Four bosons in a quartic double well, in one dimension

Four bosons (ħ = m = 1) move in the continuum on the whole line, in the potential v(x) = 0.1x⁴ − 0.6x² + 0.5x. They have the Rydberg-dressed repulsion w(r) = 2/[1 + (r/2)⁶]. E is the lowest level, and E′ the second level.

Bounds, including those on orbital energies, are rounded outwards (lower ones down, upper ones up). Gaps come from the printed numbers.

Cutting the line at ±5 with Neumann conditions can only lower E, and v ≥ 45.000 outside. With one, two, three or four particles out there, their repulsion dropped and the rest bounded as below, the energy is at least 1.012 + 45.000 = 46.012, −0.270 + 2 × 45.000 = 89.730, −0.986 + 3 × 45.000 = 134.014 or 4 × 45.000 = 180.000. So a lower bound for |x| < 5 holds on the whole line, up to 46.012.

Inside the cuts, orbitals 1 to 4 have energies of at least −0.986, 0.186, 0.705, 1.634. Dropping w gives E ≥ −4 × 0.986 = −3.944.

A preliminary trial state gives E ≤ 3.86. Bazley's inequality w ≥ P[P(w + c)⁻¹P]⁻¹P − c holds for any projection P and shift c > 0. If P keeps the orbital products with energy under the cutoff 3.86 + 6c, all others stay at or above 3.86, and a finite matrix gives the bound. Projected singly, the pairs in the orbitals (1,1,1,1), even or odd under exchange, would trade means for harmonic means:
pair | number | ⟨w⟩ | 1/⟨1/(w + 0.5)⟩ − 0.5
(1,1) even | 6 | 1.919 | 1.870
First order is about −3.944 + 6 × 1.919 ≈ 7.570. The cutoff 6.86 keeps 104 states and gives 3.849. The best trial state's main configurations in the first eight orbitals have these uncertified weights.
orbitals | energy | in that matrix's lowest state | in the best trial state
(1,1,2,3) | −2 × 0.986 + 0.186 + 0.705 = −1.081 | 0.2860 | 0.2848
(1,1,3,3) | −2 × 0.986 + 2 × 0.705 = −0.562 | 0.1962 | 0.1958
(1,1,1,3) | −3 × 0.986 + 0.705 = −2.253 | 0.1342 | 0.1355
(1,1,1,2) | −3 × 0.986 + 0.186 = −2.772 | 0.0848 | 0.0857
(1,1,2,2) | −2 × 0.986 + 2 × 0.186 = −1.600 | 0.0859 | 0.0855
(1,2,2,2) | −0.986 + 3 × 0.186 = −0.428 | 0.0483 | 0.0478
(1,1,1,4) | −3 × 0.986 + 1.634 = −1.324 | 0.0315 | 0.0318
all others | – | 0.1331 | 0.1331

Rayleigh–Ritz with walls at ±5 gives upper bounds, and gaps are relative to w's effect, 7.80.
c | cutoff | Neumann states | lower | upper | gap | time
0.5 | 6.86 | 104 | 3.8490 | 3.8569 | 0.10% | 40 ms
1.5 | 12.86 | 314 | 3.85490 | 3.85547 | 0.0073% | 70 ms
3 | 21.86 | 924 | 3.855335 | 3.855393 | 0.00074% | 0.35 s
At the fixed cutoff 12.86, c = 0.075 gives 3.85344, c = 0.75 gives 3.85461, c = 1.5 gives 3.85490 and c = 1.65 gives only the omitted states' 12.86 − 6 × 1.65 = 2.96. Altogether 3.855335 ≤ E ≤ 3.855393.

The same method encloses the other states.
state | bound without w (inside the cuts) | main orbitals and weight | lower | upper | minus E
second level | −2.772 | (1,1,1,3), 37% | 4.157012 | 4.157068 | [0.301619, 0.301733]
third level | −2.253 | (1,1,3,4), 27% | 5.252177 | 5.252264 | [1.396784, 1.396929]

Other repulsions give:
w | E | E′ − E
0.2/[1 + (r/2)⁶] | [−2.79693, −2.79691] | [0.90937, 0.90942]
0.5/[1 + (r/2)⁶] | [−1.12049, −1.12046] | [0.38335, 0.38341]
1/[1 + (r/2)⁶] | [0.86071, 0.86076] | [0.65231, 0.65250]
3/[1 + (r/2)⁶] | [6.17694, 6.17722] | [0.99416, 0.99513]